Rydberg blockade on a 30-site patch of the triangular lattice, at detuning Δ = 0

30 atoms sit on a triangular grid of spacing 1 (dots are empty):
   .   1   2   3   4   .
 5   6   7   8   9  10  11
  12  13  14  15  16  17
 .  18  19  20  21  22   .
  23  24  25  26  27  28
 .   .  29   .  30   .   .
A radius of 1.3 blockades 67 pairs. No such pair may be doubly excited. In units of half the Rabi frequency, H = −Σ σˣᵢ − Δk on the allowed configurations, where k counts excited atoms and Δ = 0. Bound the lowest energy E₀.

Bounds, including those on Hψ/ψ, ⟨k⟩ and the cliques' levels, are rounded outwards (lower ones down, upper ones up). Widths come from the printed bounds.

Keeping the blockade only inside the cliques {1,2,7}, {3,4,9}, {5,6,12}, {8}, {10,11,17}, {13,18,19}, {14,15,20}, {16,21,22}, {23}, {24,25,29}, {26,27,30}, {28} enlarges the space, which can only lower the energy. Each clique is then a superatom whose drive grows as √size, with lowest level −√3 > −1.733 and −√1 = −1, so E₀ ≥ −9×1.733 − 3×1 = −18.597.

Off-diagonal elements are ≤ 0, so E₀ ≥ min Hψ/ψ for any ψ > 0 (Barta). The N(k) configurations with k excitations leave at most F(k) atoms free to be excited. Take ψ = 0.63ᵏ. Then Hψ/ψ (last column) is lowest for an excited set that leaves the most free:
k | N | such a set | its free atoms | F | −k/0.63 − 0.63F ≥
0 | 1 | {} | {1…30} | 30 | −18.9
1 | 30 | {5} | {1,2,3,4,7…11,13…30} | 27 | −18.6
2 | 368 | {23,29} | {1…17,19,20,21,22,26,27,28,30} | 25 | −18.93
3 | 2412 | {5,23,29} | {1,2,3,4,7…11,13…17,19,20,21,22,26,27,28,30} | 22 | −18.63
4 | 9284 | {23,28,29,30} | {1…17,19,20,21} | 20 | −18.95
5 | 21,796 | {5,23,28,29,30} | {1,2,3,4,7…11,13…17,19,20,21} | 17 | −18.65
6 | 31,546 | {1,5,23,28,29,30} | {3,4,8,9,10,11,13…17,19,20,21} | 14 | −18.35
7 | 27,960 | {1,5,11,23,28,29,30} | {3,4,8,9,13,14,15,16,19,20,21} | 11 | −18.05
8 | 14,812 | {1,4,5,8,11,13,23,29} | {16,20,21,22,26,27,28,30} | 8 | −17.74
9 | 4435 | {1,4,5,8,11,13,16,23,28} | {20,25,26,29,30} | 5 | −17.44
10 | 657 | {1,4,5,8,11,13,16,20,23,29} | {27,28,30} | 3 | −17.77
11 | 34 | {1,4,5,8,11,13,16,20,23,28,29} | {30} | 1 | −18.1
12 | 1 | {1,4,5,8,11,13,16,20,23,28,29,30} | {} | 0 | −19.05
So this ψ gives E₀ ≥ −19.05. From above, ψ = 0.55ᵏ weights the rows by N×0.3025ᵏ, mostly k = 1 (3.3%), k = 2 (12.2%), k = 3 (24.3%), k = 4 (28.2%), k = 5 (20.1%), k = 6 (8.8%) and k = 7 (2.4%). The unrounded weights give ⟨k⟩ ≥ 3.863, so E₀ ≤ −(2/0.55)⟨k⟩ ≤ −14.04.

Now let ψ be any function of k. Barta gives E₀ ≥ −18.41 if every ratio r(k) = ψ(k+1)/ψ(k) has F(k)r(k) ≤ 18.41 − k/r(k−1). Rounding each down:
  r(0) = 18.41/30 → 0.6136
  r(1) = (18.41 − 1/0.6136)/27 → 0.6214
  r(2) = (18.41 − 2/0.6214)/25 → 0.6076
  r(3) = (18.41 − 3/0.6076)/22 → 0.6123
  r(4) = (18.41 − 4/0.6123)/20 → 0.5938
  r(5) = (18.41 − 5/0.5938)/17 → 0.5876
  r(6) = (18.41 − 6/0.5876)/14 → 0.5856
  r(7) = (18.41 − 7/0.5856)/11 → 0.5869
  r(8) = (18.41 − 8/0.5869)/8 → 0.5973
  r(9) = (18.41 − 9/0.5973)/5 → 0.6684
  r(10) = (18.41 − 10/0.6684)/3 → 1.1496
  r(11) = (18.41 − 11/1.1496)/1 → 8.8414
and finally 18.41 − 12/8.8414 ≈ 17 ≥ 0. This is a tridiagonal eigenproblem with squared off-diagonals (k+1)F(k) = 30, 54, 75, 88, 100, 102, 98, 88, 72, 50, 33, 12. Rayleigh's upper bound replaces F(k) by its mean (k+1)N(k+1)/N(k), giving 30, 2²×368/30 ≈ 49.1, 3²×2412/368 ≈ 59.0, 4²×9284/2412 ≈ 61.6, 5²×21796/9284 ≈ 58.7, 6²×31546/21796 ≈ 52.1, 7²×27960/31546 ≈ 43.4, 8²×14812/27960 ≈ 33.9, 9²×4435/14812 ≈ 24.3, 10²×657/4435 ≈ 14.8, 11²×34/657 ≈ 6.26, 12²×1/34 ≈ 4.24.

Barta's and Rayleigh's bounds, each optimized separately, with parameters counted after symmetry and widths relative to the 14.613 that driving provably gains:
  ψ(k), from the two tridiagonal eigenvalues (12 parameters): [−18.4019, −14.0775], 30%
  a factor per excited atom (16 parameters, 0.7 s): [−17.5694, −14.5543], 21%
  × a function of k (27 parameters, 2 s): [−16.4495, −14.5616], 13%
  × a factor per free atom (40 parameters, 4 s): [−15.0564, −14.6086], 3.1%
  × pair factors at distance 2 in the blockade graph (91 parameters, 32 s): [−14.8234, −14.6108], 1.5%
  eigenvector (all 113,336 configurations, 0.8 s): [−14.6131, −14.6130]

Elsewhere ψ(k) gives [−6.55, −5.95] at Δ = −4, [−32.27, −26.23] at Δ = 2 and [−240.61, −240.21] at Δ = 20. For large Δ the ends approach −12Δ − 12/Δ and −12Δ − 4.24/Δ.